A gap by homotopy, when a simple bound is too crude: 6 electrons in 5 orbitals of the molecule C1CON1

The molecule C₂H₅NO (SMILES C1CON1, with its heavy atoms numbered from the left). Bond lengths in Å: O–N 1.45; C1–N 1.48. We keep 6 electrons in 5 localized RHF/6-31G orbitals, and freeze the other 26. Filled in the mean field: 1 = σ(C1–N), 2 = σ(O–N), 3 = sp(N). Empty: 4 = σ*(O–N), 5 = σ*(C1–N).
H = Σ h_pq E_pq + ½ Σ (pq|rs) (E_pq E_rs − δ_qr E_ps), where E_pq = a†_p↑ a_q↑ + a†_p↓ a_q↓. It is defined by these rounded integrals, in millihartree, with h_pq = h_qp and (pq|rs) = (qp|rs) = (rs|pq). Any others are small, and are set to zero.
h11 = −3444, h22 = −3329, h33 = −3214, h44 = −2708, h55 = −2378, h12 = −222, h13 = −158, h14 = 54, h15 = 514, h23 = −123, h24 = 438, h25 = 16, h34 = 49, h35 = 31, h45 = 25
(11|11) = 733, (11|22) = 442, (11|33) = 519, (11|44) = 482, (11|55) = 656, (22|22) = 721, (22|33) = 475, (22|44) = 677, (22|55) = 414, (33|33) = 768, (33|44) = 536, (33|55) = 494, (44|44) = 693, (44|55) = 455, (55|55) = 643
(12|12) = 19, (13|13) = 34, (14|14) = 26, (15|15) = 171, (23|23) = 25, (24|24) = 207, (25|25) = 15, (34|34) = 42, (35|35) = 31, (45|45) = 22
(11|12) = 18, (11|13) = 16, (11|14) = −9, (11|15) = −58, (11|23) = −6, (11|24) = −117, (11|25) = −27, (11|34) = 17, (11|35) = −35, (11|45) = 1, (22|12) = 37, (22|13) = −4, (22|14) = −35, (22|15) = −98, (22|23) = 19, (22|24) = 46, (22|25) = 5, (22|34) = −43, (22|35) = 12, (22|45) = 21, (33|12) = 7, (33|13) = 37, (33|14) = 10, (33|15) = −148, (33|23) = 23, (33|24) = −150, (33|25) = 11, (33|34) = −6, (33|45) = −28, (44|12) = 28, (44|13) = 5, (44|14) = −24, (44|15) = −128, (44|23) = 13, (44|24) = −2, (44|25) = 8, (44|34) = −29, (44|35) = 8, (44|45) = 8, (55|12) = 9, (55|13) = 8, (55|14) = −4, (55|15) = −19, (55|23) = −1, (55|24) = −109, (55|25) = −23, (55|34) = 10, (55|35) = −27, (55|45) = −4
(12|13) = −3, (12|14) = −20, (12|15) = −16, (12|23) = 3, (12|24) = −9, (12|25) = −12, (12|34) = −7, (12|35) = 2, (12|45) = 16, (13|14) = 6, (13|15) = −16, (13|24) = −6, (13|25) = 1, (13|34) = 5, (13|35) = −26, (13|45) = −3, (14|15) = 4, (14|23) = −5, (14|24) = −3, (14|25) = 14, (14|34) = 11, (14|35) = −2, (14|45) = −22, (15|23) = −2, (15|24) = 61, (15|25) = −8, (15|34) = −2, (15|35) = −8, (15|45) = 6, (23|24) = −14, (23|25) = 1, (23|34) = −30, (23|35) = 5, (23|45) = 1, (24|25) = 12, (24|34) = −8, (24|35) = −3, (24|45) = 16, (25|35) = 5, (25|45) = −14, (34|35) = −9, (34|45) = −7, (35|45) = −1

The aim is a proved window on the lowest singlet level, starting from an operator below H whose levels can be written down. The exact low levels and their states were computed first, by diagonalization. No proof relies on them, but they were used to pose the problem, and help to choose where to start, which bounds to try or keep and when to stop. A ket such as |22ud0⟩ is the normalized, spin-adapted configuration with those occupations n1, n2, …, where u and d are single electrons that raise and lower the running spin by ½ (Condon–Shortley phases, creators in orbital order). Numbers are shown rounded, so 0.00 need not be exactly zero, and bounds are rounded outwards. Any number whose inputs aren't all shown comes from unrounded values, and a list of the lowest or largest may stop within a tie.

Setting up
E₁ ≤ E₂ ≤ … are the levels of H on the 50 singlet configurations of 6 electrons.
Measure energies from ⟨22200|H|22200⟩ = 2h11 + 2h22 + 2h33 + (11|11) + (22|22) + (33|33) + 4(11|22) + 4(11|33) + 4(22|33) − 2(12|12) − 2(13|13) − 2(23|23) = −2·3444 − 2·3329 − 2·3214 + 733 + 721 + 768 + 4·442 + 4·519 + 4·475 − 2·19 − 2·34 − 2·25 = −12164. The mean field of |22200⟩, F_pq = h_pq + Σ_r n_r [(pq|rr) − ½(pr|rq)], has F11 = −842, F22 = −818, F33 = −517, F44 = 407, F55 = 533, F12 = −153, F13 = −116 and F23 = −90, with the rest at most 6 in size.
The lowest diagonal energies:
  |22200⟩ at 0
  ⟨22ud0|H|22ud0⟩ = F44 − F33 − (33|44) + 2(34|34) = 407 + 517 − 536 + 2·42 = 472 (sp(N) → σ*(O–N))
  ⟨22u0d|H|22u0d⟩ = F55 − F33 − (33|55) + 2(35|35) = 533 + 517 − 494 + 2·31 = 618 (sp(N) → σ*(C1–N))
  |u22d0⟩ at 819

A trial state for E₁
Let ψ be the normalized lowest state in a trial space of selected configurations, with the mean μ (an upper bound), the residual r = (H − μ)ψ and the variance σ² = |r|². Select |22200⟩. Then μ = 0.0 and σ² = 89200. Adding a configuration f, with residual r and Δ = H_ff − μ, should lower μ by the second-order gain √(Δ²/4 + r²) − Δ/2 ≈ r²/Δ. Each addition cancels its share of σ², but brings new residuals.
Candidates to add:
  |20220⟩ (σ(O–N)² → σ*(O–N)²): r = 207, Δ = 1570, gain 27, share 48%
  |uu2dd⟩: r = 81.4, Δ = 1855.5, gain 3.6, share 7%
  |ud2ud⟩: r = −75, Δ = 1518.5, gain 3.7, share 6%
  |02202⟩ (σ(C1–N)² → σ*(C1–N)²): r = 171, Δ = 1844, gain 16, share 33%
Add |20220⟩ and |02202⟩, the best two of these for μ. Then μ = −42.08 and σ² = 16400. If the first level is E and the second is at least β > μ, then ⟨(H − E)(H − β)⟩ ≥ 0 gives Temple's bound E ≥ μ − σ²/(β − μ), whose last term is the loss.

Dropping every square
For any occupations ν, put ρ_pp = n_p − ν_p and, for p < q, ρ_pq = E_pq + E_qp. With a and b running over these pairs, H = c + Σ u_a ρ_a + W, where W = ½ Σ (a|b) ρ_a ρ_b and u_pq = h_pq + Σ_r [ν_r (pq|rr) − ½(pr|rq)]. Any part of W with a positive definite matrix is a sum of squares and can be dropped, as in Onsager's argument.
Take ν from |22200⟩, so that u_pq = F_pq + ½ Σ_r (ν_r − 1)(pr|rq):
  u11 = −842 + ½(733 + 19 + 34 − 26 − 171) = −547.5
  u22 = −818 + ½(19 + 721 + 25 − 207 − 15) = −546.5
  u33 = −517 + ½(34 + 25 + 768 − 42 − 31) = −140
  u44 = 407 + ½(26 + 207 + 42 − 693 − 22) = 187
  u55 = 533 + ½(171 + 15 + 31 − 22 − 643) = 309
  u12 = −153 + ½(18 + 37 + 3 + 8) = −120
  u13 = −116 + ½(16 + 3 + 37 − 11 + 8) = −89.5
  u15 = 2 + ½(−58 − 12 − 26 + 22 + 19) = −25.5
  u23 = −90 + ½(−3 + 19 + 23 + 8 − 5) = −69
  u14 = 1.5, u24 = 6, u25 = 0.5, u34 = 7, u35 = 9.5, u45 = 7.5
There W has the mean ½ Σ (pq|pq)⟨ρ_pq²⟩ = 26 + 171 + 207 + 15 + 42 + 31 = 492, so c = −492. The rounded matrix (a|b) is positive definite, by an exact check, once 0.5 is added to each (pq|pq) with p < q. As ρ_pq² ≤ 4, this shows that W ≥ −½·0.5·4·10 = −10. That leaves the one-electron operator 1966 + Σ u_pq E_pq. Rotating the orbitals to diagonalize u turns its diagonal into −690.2, −428.0, −117.1, 186.7 and 310.6. The lowest fillings in this sector:
  22200, one singlet: 1966 − 2·690.2 − 2·428.0 − 2·117.06 = −504.5
  22110, one singlet: −504.54 + 117.06 + 186.7 = −200.8
  22101, one singlet: −504.54 + 117.06 + 310.6 = −76.9
  22020, one singlet: −504.5 + 2·117.06 + 2·186.7 = 103.0
  21210, one singlet: −504.5 + 428.0 + 186.7 = 110.2
  22011, one singlet: −504.54 + 2·117.058 + 186.696 + 310.576 = 226.8
  21201, one singlet: −504.5 + 428.0 + 310.6 = 234.1
So E₁ ≥ −505, E₂ ≥ −201, E₅ ≥ 110 and E₆ ≥ 226. With β = −201, which isn't above μ, there's no bound yet.

Putting the squares back gradually
Call that one-electron operator B. As V = H − B ≥ 0, every level of H(s) = B + sV rises with s. So start from a level of B that is high enough, and raise s, so that the level below rises towards it. A lower bound on that level there holds for all larger s, which leaves one level fewer to follow (Goerisch's and Plum's homotopy).
The eigenvalues θ₁ ≤ θ₂ ≤ … of H in a trial space of selected configurations (Ritz values) bound the levels from above. Their unit vectors φ_k, with the largest coefficient positive, have residuals r_k = (H − θ_k)φ_k outside that space. Lehmann's bound is Temple's for m states at once. If level m + 1 is at least β > θ_m, then levels 1 to m are at least the eigenvalues, in order, of the matrix L_kl = θ_k δ_kl − r_k·r_l/√((β − θ_k)(β − θ_l)). For every s, select the 44 configurations with at most three electrons moved from |22200⟩. Each bound is L's top eigenvalue. At each stage, scan all the remaining s up to 1, in steps of 0.02, and take the one with the highest bound plus 15s, which favours long steps. The rows show that s, up to two others near it and the one nearest the estimate. The homotopy was run from each of B's levels 3 to 8, in each of two trial spaces. The run below was picked, among those of at most four stages that raise s at least twice, for a wide gap at a low cost. A run with more stages reached β = 171 (computed).
At s = 0, θ₅ = 110 belongs to 0.72|2u2d0⟩ − 0.69|u22d0⟩ + …, in which ⟨V⟩ = 670. So it should reach β = 226 near s = 116/670 = 0.17. From the scan:
  s = 0.04: θ₅ = 143.6, L55 = 143.64 − 31.3/82.4 = 143.3, level 5 ≥ 143
  s = 0.1: θ₅ = 203.9, L55 = 203.9 − 247/22.1 = 192.7, level 5 ≥ 192
  s = 0.14: θ₅ = 243.7, too far
  s = 0.18: θ₅ = 283.0, too far
Take s = 0.1, so E₅ ≥ 192.
At s = 0.1, θ₄ = 176 belongs to 0.70|2u2d0⟩ − 0.70|u22d0⟩ + …, in which ⟨V⟩ = 653. So it should reach β = 192 near s = 0.1 + 16/653 = 0.12. From the scan:
  s = 0.1: θ₄ = 176.2, L44 = 176.19 − 2.28/15.8 = 176.0, level 4 ≥ 176
  s = 0.12: θ₄ = 189.2, L44 = 189.22 − 3.23/2.78 = 188.1, level 4 ≥ 188
Take s = 0.12, so E₄ ≥ 188.
At s = 0.12, θ₃ = 3 belongs to 0.97|22u0d⟩ − 0.17|u220d⟩ + …, in which ⟨V⟩ = 656. So it should reach β = 188 near s = 0.12 + 185/656 = 0.40. From the scan:
  s = 0.28: θ₃ = 105.9, L33 = 105.9 − 8.09/82.1 = 105.8, level 3 ≥ 105
  s = 0.38: θ₃ = 167.7, L33 = 167.7 − 42.6/20.3 = 165.6, level 3 ≥ 165
  s = 0.4: θ₃ = 179.9, L33 = 179.92 − 55.1/8.08 = 173.1, level 3 ≥ 173
Take s = 0.4, so E₃ ≥ 173.
At s = 0.4, θ₂ = 41 belongs to 0.96|22ud0⟩ − 0.22|u22d0⟩ + …, in which ⟨V⟩ = 574. So it should reach β = 173 near s = 0.4 + 132/574 = 0.63. From the scan:
  s = 0.58: θ₂ = 142.3, L22 = 142.3 − 398/30.7 = 129.3, level 2 ≥ 129
  s = 0.6: θ₂ = 153.3, L22 = 153.3 − 454/19.7 = 130.3, level 2 ≥ 130
  s = 0.62: θ₂ = 164.2, L22 = 164.23 − 515/8.77 = 105.5, level 2 ≥ 105
  s = 0.64: θ₂ = 175.1, too far
Take s = 0.6, so E₂ ≥ 130.

Closing the window on E₁
With β = 130, E₁ ≥ −42.08 − 16400/172 = −138. From here, aim for a window of at most 10 on E₁.

Improving the trial state for E₁
The largest |r| are 68 on |ud2ud⟩, 58 on |uu2dd⟩ and 40 on |00222⟩. Totals above each cut:
  above 30: four configurations, gain 6.3, share 67%
  above 20: 10 configurations, gain 8.8, share 92%
  above 10: 14 configurations, gain 9.3, share 98%
  above 5: 18 configurations, gain 9.5, share 99%
This step's goal is to bring the window on E₁ below 9.2. Of the cuts on |r| that were tried (50, 30, 20 and 10), take the highest that meets the goal. Add all above 20, which takes the trial space from three to 13 configurations. Then μ = −50.5 and σ² = 1530. So E₁ ≥ −50.45 − 1530/180 = −59.0.

Result
So E₁ lies in [−59, −50.4], a window of 8.6. Diagonalization gives E₁ = −51.31 and E₂ = 363 (computed).